Raising a 2-RDM bound without knowing the answer: 4 electrons in 5 orbitals of the molecule [BeH][Na] with its Be–H bond stretched to 1.55 Å

The molecule BeHNa (SMILES [BeH][Na]), with its Be–H bond stretched from 1.35 to 1.55 Å. Bond lengths in Å: Be–Na 2.41. We keep 4 electrons in 5 localized RHF/6-31G orbitals, and freeze the other 12. Filled in the mean field: 1 = σ(Be–Na), 2 = σ(Be–H). Empty: 3 = p(Be), 4 = σ*(Be–Na), 5 = σ*(Be–H).

H = Σ h_pq E_pq + ½ Σ (pq|rs)(E_pq E_rs − δ_qr E_ps), where E_pq = a_p†a_q + b_p†b_q, and a and b annihilate up and down electrons. Our bounds are for this finite model, defined by these rounded integrals, with h_pq = h_qp, (pq|rs) = (qp|rs) = (rs|pq) and all others zero. All energies are in millihartree.
h11 = −1028, h22 = −1335, h33 = −993, h44 = −679, h55 = −828, h12 = −57, h14 = −176, h15 = −33, h24 = 2, h25 = 22, h45 = −25
(11|11) = 332, (11|22) = 217, (11|33) = 302, (11|44) = 267, (11|55) = 250, (22|22) = 524, (22|33) = 308, (22|44) = 190, (22|55) = 483, (33|33) = 379, (33|44) = 249, (33|55) = 327, (44|44) = 231, (44|55) = 214, (55|55) = 482
(12|12) = 4, (13|13) = 45, (14|14) = 58, (15|15) = 18, (23|23) = 23, (24|24) = 2, (25|25) = 123, (34|34) = 16, (35|35) = 28, (45|45) = 6
(11|12) = −1, (11|14) = 73, (11|15) = −27, (11|24) = 3, (11|25) = 39, (11|45) = −12, (22|12) = 10, (22|14) = 51, (22|15) = 35, (22|24) = −6, (22|25) = −93, (22|45) = −6, (33|12) = 16, (33|14) = 84, (33|15) = 10, (33|24) = 3, (33|25) = 45, (33|45) = −5, (44|14) = 51, (44|15) = −17, (44|24) = 3, (44|25) = 29, (44|45) = −9, (55|12) = 9, (55|14) = 65, (55|15) = 27, (55|24) = −2, (55|25) = −79, (55|45) = −8
(12|14) = 4, (12|15) = 7, (12|24) = 1, (12|25) = 10, (12|45) = 2, (13|23) = 19, (13|34) = 23, (13|35) = 21, (14|15) = −5, (14|24) = −2, (14|25) = 17, (14|45) = −11, (15|24) = 1, (15|25) = −6, (15|45) = 5, (23|34) = 8, (23|35) = 23, (24|25) = 3, (24|45) = 2, (25|45) = 3, (34|35) = 10

We want a good lower bound on the energy E of the lowest singlet, and will compare with a trial state only at the end. The variational 2-RDM (two-electron reduced density matrix) lower bound, or bootstrap, is a semidefinite program. Its unknowns are the one- and two-body moments (expectation values), and it minimizes ⟨H⟩ under conditions that the true state meets. The moments that it finds, the minimizer, need not be those of any state. They can be taken real, and averaged over spin rotations and the changes of orbitals' signs that leave H unchanged. We start with the sum rules ⟨N⟩ = 4, ⟨E_pq N⟩ = 4⟨E_pq⟩ and ⟨S²⟩ = 0, and with ⟨O†O⟩ ≥ 0 for every O that removes two electrons (the P condition), adds two (Q) or moves one (G). At each step we try further conditions, going on to larger ones, up to a limit, if none gains much. We shortlist them by their results, and from that list keep the cheapest that gains at least half as much as the best.

For orbital 1, say, α1 = a1†a1, β1 = b1†b1, α1′ = 1 − α1, n1 = E11, m1 = 2 − n1, S1 is its spin, and z1, s1 and d1 project on zero, single and double occupation. Numbers are computed in floating point unless they are called proved. Proved bounds are rounded outwards. Unproved energies and gains can be off by 1 in their last digit, as we round them so that they add up. Working uses the printed numbers, an expectation value given without working uses the unrounded moments, and a 0 may be a small number rounded.

Step 1. P, Q and G give −3039.623. We show a few of the moments, rounded, in units of 10⁻⁴.
moment | meaning | minimizer
m1 | holes in σ(Be–Na) | 525
m2 | holes in σ(Be–H) | 348
n5 | electrons in σ*(Be–H) | 307
m2n5 | holes in σ(Be–H) times electrons in σ*(Be–H) | 607
m1n4 | holes in σ(Be–Na) times electrons in σ*(Be–Na) | 558
m1n3 | holes in σ(Be–Na) times electrons in p(Be) | 510
S1·S2 | spin correlation of σ(Be–Na) and σ(Be–H) | −28
S1·S3 | spin correlation of σ(Be–Na) and p(Be) | −13
S1·S5 | spin correlation of σ(Be–Na) and σ*(Be–H) | −8
E52² | a pair from σ(Be–H) to σ*(Be–H) | −2344
E41² | a pair from σ(Be–Na) to σ*(Be–Na) | −2250
E31² | a pair from σ(Be–Na) to p(Be) | −1829

Erdahl's T1 condition is ⟨O†O + OO†⟩ ≥ 0 for any sum O of products of three annihilators. The three-body terms cancel. The negative eigenvalues of the whole T1 matrix, over spin orbitals, add up to −406 in those units, with most weight on products of the orbitals 113 (16%), 223 (14%), 235 (11%) and 225 (11%).

To find the numbered tests, we scan thousands of simple inequalities at the minimizer, and pick a few that it breaks, favouring short ones with a large estimated gain.

T2 is like T1, but for products of a creator followed by two annihilators.
(1) This tests the amplitude for moving an electron from σ(Be–Na) to σ*(Be–H) with the T2 operators u = b1†a2a5, v = b5†a2a5 and w = b2†a1a5, writing (u,v) for ⟨u†v + vu†⟩.
(u,u) = ⟨β1′α2α5 + β1α2′α5′⟩ = ⟨½ m2 − ¼ m1m2 + ¼ m1n5 − ¼ m2n5 + ⅓ S1·S2 + ⅓ S1·S5 + ⅓ S2·S5⟩ = ½(348) − ¼(391) + ¼(302) − ¼(607) + ⅓(−28) + ⅓(−8) + ⅓(0) = −12, which is already impossible
(v,v) = ⟨α2α5β5′ + α2′α5′β5⟩ = ⟨½ n5 − d5 + ⅔ S2·S5⟩ = ½(307) − 149 + ⅔(0) = 4.5
(w,w) = ⟨α1β2′α5 + α1′β2α5′⟩ = ⟨½ m1 − ¼ m1m2 − ¼ m1n5 + ¼ m2n5 + ⅓ S1·S2 + ⅓ S1·S5 + ⅓ S2·S5⟩ = ½(525) − ¼(391) − ¼(302) + ¼(607) + ⅓(−28) + ⅓(−8) + ⅓(0) = 229
(u,v) = ⟨b5†b1α2′ − b5†b1α5⟩ = ⟨−½ E51n5 + ⅓ E51m2 − ⅙ E52E21⟩ = −½(−12) + ⅓(47) − ⅙(10) = 20
(u,w) = ⟨−a2†b2†b1a1⟩ = ⟨−½ E21²⟩ = −½(115) = −57.5
(v,w) = ⟨−a1†b5†b2a2⟩ = ⟨−½ E12E52⟩ = −½(14) = −7
For O = 6u − 4v + w, (O,O) = 36(−12) + 16(4.5) + 229 − 48(20) + 12(−57.5) − 8(−7) = −1725, which is impossible.

(2) An odd number of electrons in p(Be) and σ*(Be–Na) leaves a net spin. With Y = 2 m1 − n3 − n4 − 1 and T = S3 − S4, Y + 2Tz is odd, so its square is at least 1, and averaging over rotations gives 3Y² + 4T² ≥ 3.
⟨Y²⟩ = ⟨1 + 3 n3 + 3 n4 + 8 z1 + 2 d3 + 2 d4 − 4 m1n3 − 4 m1n4 + 2 n3n4⟩ = 10000 + 3(276) + 3(290) + 8(227) + 2(134) + 2(138) − 4(510) − 4(558) + 2(45) = 9876
⟨T²⟩ = ⟨¾ s3 + ¾ s4 − 2 S3·S4⟩ = ¾(8) + ¾(14) − 2(0) = 16.5
⟨3Y² + 4T² − 3⟩ = 3(9876) + 4(16.5) − 30000 = −306, which is impossible.

Braces limit O to some orbitals. Three sets in braces give the orbitals for each of O's three factors. We can ask that a few orbitals have a positive reduced density matrix, with only the electron numbers and spins that the other orbitals can complete. Its higher moments are new unknowns, shared with any other condition on those orbitals.
A condition's cost is its number of Lagrange multipliers: one for an equation or inequality, and r(r + 1)/2 for each spin block with r rows, which makes 1000 for P, Q and G. Its least eigenvalue is that of its matrix at the current minimizer, in the moments' units, with a row for each distinct product of operators. Its gain is the rise in the bound when we add it and solve again. A density matrix has a row for each allowed state. Higher moments are chosen to make the least eigenvalue as large as possible, even where kept conditions share them.
To search for good orbitals for a type of condition, we estimate the gains of many choices, solve with up to three of the most promising, and list the best. Other candidates may just take the orbitals of a numbered test. In all we solve with 11 conditions, and list 7.
condition | cost | least eigenvalue | gain
(1) alone | 1 | – | 0.550
(2) alone | 1 | – | 0.062
density matrix of {1,3} | 15 | −1.1 | 0.039
(2) for every choice of orbitals | 30 | – | 0.062
T1 on {2,3,5} | 37 | −22 | 0.194
(1) for every choice of orbitals | 60 | – | 0.550
T1 on {2}{3,5}{1,2,3,5} | 61 | −15 | 0.153
We keep (1) alone, and the bound rises to −3039.073.

Step 2. From here on we mostly pick moments that have changed a lot, or that a test below depends on.
moment | meaning | last minimizer | minimizer
n3 | electrons in p(Be) | 276 | 277
S1·S2 | spin correlation of σ(Be–Na) and σ(Be–H) | −28 | −4
S2·S3 | spin correlation of σ(Be–H) and p(Be) | 2 | −10
S2·S4 | spin correlation of σ(Be–H) and σ*(Be–Na) | −5 | −16
E51E52 | electrons from σ(Be–Na) to σ*(Be–H) and from σ(Be–H) to σ*(Be–H) | 132 | 201

The negative eigenvalues of T1 add up to −497, led by 223 (20%), 125 (15%), 233 (11%) and 115 (9%). Those of T2 add up to −4089, led by 5†23 (9%), 3†15 (6%), 1†23 (5%) and 3†25 (4%).

(3) The spin of p(Be) can't pair fully with σ(Be–Na) and σ(Be–H) at once. They have spin j ≤ 1, and its product with a spin ½ is at least −(j + 1)/2. So S3·(S1 + S2) ≥ −s3.
⟨s3 + S1·S3 + S2·S3⟩ = 13 + (−9) + (−10) = −6, which is impossible.

(4) W = 3 S1·S3 + 2 S2·S3 vanishes unless p(Be) has an unpaired electron. If only orbital 1 has one too, W ≥ −9/4, and if only 2 has, W ≥ −3/2. If both have, W is 5/4 in the quartet and −5/4 ± ½√7 in the doublets. So, rounding down, W ≥ −(21/8) s3.
⟨(21/8) s3 + 3 S1·S3 + 2 S2·S3⟩ = (21/8)(13) + 3(−9) + 2(−10) ≈ −12.9, which is impossible.

We solve with 15 conditions, and list 8.
condition | cost | least eigenvalue | gain
(4) alone | 1 | – | 0.024
(3) alone | 1 | – | 0.024
T1 on {3}{2,5}{2,5} | 11 | −45 | 0.073
T2 on {2,5} | 39 | −2.3 | 0.013
(1) for every choice of orbitals | 60 | – | 0.000
density matrix of {1,2,5} | 91 | −11 | 0.895
density matrix of {1,2,3} | 91 | −14 | 0.469
T2 on {3}†{1,2,5}{2,3,5} | 126 | −19 | 0.175
The last addition has cut the gain of (1) for every choice of orbitals from 0.550 to 0.000. We keep the density matrix of {1,2,5}, and the bound rises to −3038.178.

Step 3. The unit is now 10⁻⁵.
moment | meaning | last minimizer | minimizer
n3 | electrons in p(Be) | 2768 | 2352
m1n5 | holes in σ(Be–Na) times electrons in σ*(Be–H) | 3699 | 552
n3n5 | electrons in p(Be) times electrons in σ*(Be–H) | 3233 | 316
S3·S5 | spin correlation of p(Be) and σ*(Be–H) | 45 | 33
E32² | a pair from σ(Be–H) to p(Be) | −4896 | −5442

The negative eigenvalues of T1 add up to −831, led by 113 (19%), 114 (16%), 245 (11%) and 125 (11%). Those of T2 add up to −5130, led by 2†12 (6%), 4†14 (6%), 1†25 (5%) and 3†14 (5%).

(5) The spin of σ*(Be–H) can couple to p(Be) only while that holds one electron, and S3·S5 is −¾ in a singlet and ¼ in a triplet. So S3·S5 ≤ ¼ s3.
⟨¼ s3 − S3·S5⟩ = ¼(26) − 33 = −26.5, which is impossible.

T2′ extends T2 by letting each of its two squares add its own single annihilators, on any of the same orbitals, to O. The stability condition is ⟨[O†, [H, O]]⟩ ≥ 0 for every combination O of the E_pq, which keeps N and S and so can't lower the energy.
We solve with 30 conditions, and list 12. From a long list like this one we also drop some at random, but never the best of all.
condition | cost | least eigenvalue | gain
(5) alone | 1 | – | 0.020
density matrix of {3,5} | 15 | −13 | 0.020
(5) for every choice of orbitals | 20 | – | 0.022
T2 on {3,5} | 39 | −31 | 0.016
density matrix of {1,2,3} | 91 | −9.4 | 0.060
density matrices of {1,2,3} and {1,3,5} | 182 | −9.4 | 0.083
density matrices of {1,2,3}, {1,3,5} and {2,3,5} | 273 | −9.4 | 0.123
stability condition | 325 | – | 0.000
T2 on {1,2,3} | 423 | −33 | 0.032
T2 on {4,5}†{1,2,4,5}{1,2,4,5} | 606 | −68 | 0.077
all of T1 | 875 | −115 | 0.196
T2′ on {1,2,4,5}†{4,5}{1,2,5} | 1588 | −101 | 0.242
We keep the density matrices of {1,2,3}, {1,3,5} and {2,3,5}, and the bound rises to −3038.055.

Step 4.
moment | meaning | last minimizer | minimizer
n4 | electrons in σ*(Be–Na) | 2833 | 2780
n3n5 | electrons in p(Be) times electrons in σ*(Be–H) | 316 | 99
S1·S3 | spin correlation of σ(Be–Na) and p(Be) | −39 | −1
E42m2 | an electron from σ(Be–H) to σ*(Be–Na), times holes in σ(Be–H) | −124 | −182
E31E32 | electrons from σ(Be–Na) to p(Be) and from σ(Be–H) to p(Be) | −7499 | −7665

The negative eigenvalues of T1 add up to −568, led by 245 (22%), 225 (15%), 124 (13%) and 113 (12%). Those of T2 add up to −3354, led by 4†24 (8%), 2†12 (7%), 4†25 (7%) and 4†14 (6%).

(6) This tests the amplitude for moving two electrons from σ(Be–H) and σ*(Be–Na) to σ(Be–Na) and σ*(Be–H) with the T2 operators u = b4†a2a4, v = b2†a2a4, w = b5†a1a4 and x = b4†a1a5.
(u,u) = ⟨α2α4β4′ + α2′α4′β4⟩ = ⟨½ n4 − d4 + ⅔ S2·S4⟩ = 45
(v,v) = ⟨α2β2′α4 + α2′β2α4′⟩ = ⟨½ m2 − z2 + ⅔ S2·S4⟩ = 227
(w,w) = ⟨α1α4β5′ + α1′α4′β5⟩ = ⟨½ n4 − ¼ m1n4 + ¼ m1n5 − ¼ n4n5 + ⅓ S1·S4 + ⅓ S1·S5 + ⅓ S4·S5⟩ = 75
(x,x) = ⟨α1β4′α5 + α1′β4α5′⟩ = ⟨½ n5 + ¼ m1n4 − ¼ m1n5 − ¼ n4n5 + ⅓ S1·S4 + ⅓ S1·S5 + ⅓ S4·S5⟩ = 2491
(u,v) = ⟨b4†b2α2′ − b4†b2α4⟩ = ⟨−½ E42n4 + ½ E42m2⟩ = −82
(u,w) = ⟨−a2†b5†b4a1⟩ = ⟨−⅓ E21E54 − ⅙ E51E24⟩ = −5
(u,x) = ⟨a1†a5†a4a2⟩ = ⟨⅙ E12E54 − ⅙ E52E14⟩ = −264
(v,w) = ⟨−a2†b5†b2a1⟩ = ⟨⅙ E51m2 − ⅓ E52E21⟩ = −2
(v,x) = 0
(w,x) = ⟨−a5†b5†b4a4⟩ = ⟨−½ E54²⟩ = −217
For O = 7u + 2v + 2w + x, (O,O) = 49(45) + 4(227) + 4(75) + 2491 + 28(−82) + 28(−5) + 14(−264) + 8(−2) + 4(0) + 4(−217) = −1112, which is impossible.

We solve with 8 conditions, and list 6.
condition | cost | least eigenvalue | gain
(6) alone | 1 | – | 0.004
T1 on {1,2,4,5} | 220 | −83 | 0.045
T2 on {2,4,5}†{1,2}{4,5} | 378 | −39 | 0.028
T2 on {2,4,5} | 423 | −20 | 0.018
T2′ on {1,2,4,5}†{4,5}{1,2,5} | 1588 | −93 | 0.146
T2 on {1,2,4,5}†{1,2,4}{1,2,4,5} | 2130 | −133 | 0.167
We keep T2′ on {1,2,4,5}†{4,5}{1,2,5}, and the bound rises to −3037.909.

We stop here, as the conditions' gains have become small next to their total so far.

How much is still missing? The bound has risen by 1.714, while the sum of T2's negative eigenvalues, in units of 10⁻⁴, has gone from −3378 to −29. But that sum can't see what T2 itself misses, so a small one doesn't mean a small gap. To know, we need an upper bound.
A configuration lists the number of electrons in each orbital. The upper bound comes from a trial state, here the lowest singlet eigenvector, at −3037.799. Its main configurations, with their weights rounded down, are 22000 96.2%, 20002 1.2%, 02020 1.2%, 02200 0.75%, 11200 0.29%, 11011 0.06%. So the gap was 1.824 and is now 0.110, with 94% of it closed.

These four additions cost 1953. Leaving out each addition in turn would lose 0.000, 0.051, 0.027 and 0.146. So (1) could now be dropped. For comparison, P, Q and G would leave 0.375 with all of T1 at a cost of 875, or 0.009 with all of T2′ at a cost of 10455.

For the conditions that we kept, the Lagrange multipliers write H as a constant plus terms with nonnegative expectation values (a sum-of-squares certificate, too long to print). Rounding them and the trial state, checking in exact arithmetic and rounding the result outwards proves −3037.910 ≤ E ≤ −3037.798.
Evaluating the certificate in the trial state shows where the remaining gap is, rounded so as to add up: 0.011 in P, 0.015 in Q, 0.024 in G, 0.011 in the density matrix of {1,2,5}, 0.022 in the density matrices of {1,2,3}, {1,3,5} and {2,3,5} and 0.027 in T2′ on {1,2,4,5}†{4,5}{1,2,5}. The other condition has under 0.001.